The two lowest [3,1]P° levels of four electrons on a many-valley donor of charge 18, by Lehmann's method

In an isotropic effective-mass model, four electrons with spin and valley labels are bound to a fixed charge Z = 18. In the continuum and in effective hartree, H = Σᵢ(pᵢ²/2 − 18/rᵢ) + Σᵢ<ⱼ 1/rᵢⱼ. The sector [3,1]P° has an orbital function of Young symmetry [3,1] (three electrons can share an orbital, but not four), L = 1 and odd parity, with multiplets at E₁ ≤ E₂ ≤ …. Enclose E₁ and E₂.

Bounds and ranges are rounded outwards (lower ends down, upper ends up), with c and η rounded up. Gaps and the last table's ranges come from the printed numbers.

For a large nuclear charge Z, first-order perturbation theory gives:
order as Z → ∞ | configuration | energy | at Z = 18
1 | 1s³2p | −(13/8)Z² + 2.5863Z | −479.95
2 | 1s³3p | −(14/9)Z² + 2.1969Z | −464.46
3 | 1s³4p | −(49/32)Z² + 2.0577Z | −459.09

Lehmann's method needs a proved count of the [3,1]P° levels below some ρ. Bazley's inequality 1/r₁₂ ≥ P(P r₁₂ P)⁻¹P gives solvable Hamiltonians below H, where P projects on pairs from a set of hydrogenic and compact Slater-type orbitals. All omitted orbitals of each l are lowered to the first of them (marked ≥) and feel no repulsion, so the lowest state that uses one is infinitely degenerate, and caps every bound.
orbitals | states | cap (core + omitted orbitals) | E₁ ≥ | E₂ ≥ | E₃ ≥
no repulsion | – | – | −526.5 | −504 | −496.125
1s, 2p–4p | 48 | [3]S + ≥5p at −467.638 | −491.015 | −474.395 | −468.648
1s, 2p–4p + 2 compact | 232 | [3]S + ≥5p at −462.065 | −485.155 | −468.743 | −463.059
1s, 2p–5p + 5 compact | 2028 | [3]S + ≥6p at −458.730 | −483.364 | −467.198 | −461.572
1s, 2p–5p + 14 compact | 23394 | [3]S + ≥6p at −458.155 | −482.401 | −466.448 | −460.911
1s, 2p–7p + 14 compact | 36918 | [3]S + ≥8p at −456.187 | −482.392 | −466.419 | −460.858

From above, 500 Gaussians exp(−Σ aᵢⱼ rᵢ·rⱼ) times one component of a vector u, with u linear in the rᵢ, projected on [3,1]P°, give E₁ ≤ −481.65117 and E₂ ≤ −465.69525. E₁ and E₂ are at least 15 apart; E₂ and E₃ are at least 4.8 apart. So exactly two levels lie below ρ = −460.858.

If (H − x)(H − ρ)/(H + c) is negative on a j-dimensional trial space, with H + c > 0, at least j levels lie between x and ρ. For normalized Ritz vectors ψᵢ with values Uᵢ, the inverse is needed only on Rᵢ = (H − Uᵢ)ψᵢ, and only from above (Goerisch). Split H into kinetic and potential energy, T + V. In this sector H ≥ −482.392, so a dilation gives 0.83T + V ≥ −482.392/0.83. Hence H + c ≥ 0.17(T + 40) for c = 588 ≥ 0.17 × 40 + 482.392/0.83. Heat kernels then give a matrix η ≥ ⟨Rᵢ,(T + 40)⁻¹Rⱼ⟩. As (ρ + c)/0.17 ≤ 748, level i loses about 748ηᵢᵢ/(ρ − Uᵢ) while that is well below the spacings. Otherwise a higher vector's loss can drag down the levels beneath it. The proved bounds solve the whole 2×2 problem, in ball arithmetic.
15 Gaussians (3.6 s):
  U₁ = −480.920, ‖R₁‖² = 26400, η₁₁ = 0.579, proved E₁ ≥ −518.6
  U₂ = −465.108, ‖R₂‖² = 26100, η₂₂ = 0.533, proved E₂ ≥ −498.6
50 Gaussians (15 s):
  U₁ = −481.614, ‖R₁‖² = 7560, loss ≈ 748 × 0.0351/20.8 = 1.3, proved E₁ ≥ −482.89
  U₂ = −465.653, ‖R₂‖² = 7260, loss ≈ 748 × 0.0375/4.80 = 5.8, proved E₂ ≥ −471.21
180 Gaussians (130 s):
  U₁ = −481.6502, ‖R₁‖² = 1990, loss ≈ 748 × 0.00100/20.8 = 0.036, proved E₁ ≥ −481.6863
  U₂ = −465.694, ‖R₂‖² = 1870, loss ≈ 748 × 0.00102/4.84 = 0.16, proved E₂ ≥ −465.852
500 Gaussians (820 s):
  U₁ = −481.65117, ‖R₁‖² = 528, loss ≈ 748 × 4.45×10⁻⁵/20.8 = 0.0016, proved E₁ ≥ −481.65278
  U₂ = −465.69525, ‖R₂‖² = 525, loss ≈ 748 × 4.68×10⁻⁵/4.84 = 0.0072, proved E₂ ≥ −465.70248

Lower bounds with 500 Gaussians, and gaps relative to binding energies of about 28.6 and 12.6:
method | E₁ | E₂
comparison Hamiltonian | −482.392 (2.6%) | −466.419 (5.7%)
Lehmann without the weight 1/(H + c) | −574.3 (324%) | −507.1 (329%)
one vector, ρ = the next comparison level | −481.65328 (0.0074%) | −465.70248 (0.057%)
one vector, ρ = the bound just proved for the level above | −481.65319 (0.0071%) | −465.70248 (0.057%)
both vectors together | −481.65278 (0.0056%) | −465.70248 (0.057%)
For E₁, moving ρ from −466.419 to −460.858 by including the higher vector narrows the gap by a factor of 1.3.

The [3,1]P° continuum starts at the lowest [3]S level of three electrons, which a separate calculation puts in [−453.0545, −453.0544]. The best enclosures follow, with each binding energy also written as 112.5/ν². The last two columns are the trial states', and uncertified.
i | Eᵢ | Eᵢ − E₁ | binding | ν | ⟨Σrᵢ⟩ | repulsion
1 | [−481.65278, −481.65117] | 0 | [28.5966, 28.5984] | [1.983377, 1.983440] | 0.588 | 43.13
2 | [−465.70248, −465.69525] | [15.9486, 15.9576] | [12.6407, 12.6481] | [2.98238, 2.98326] | 1.08 | 37.06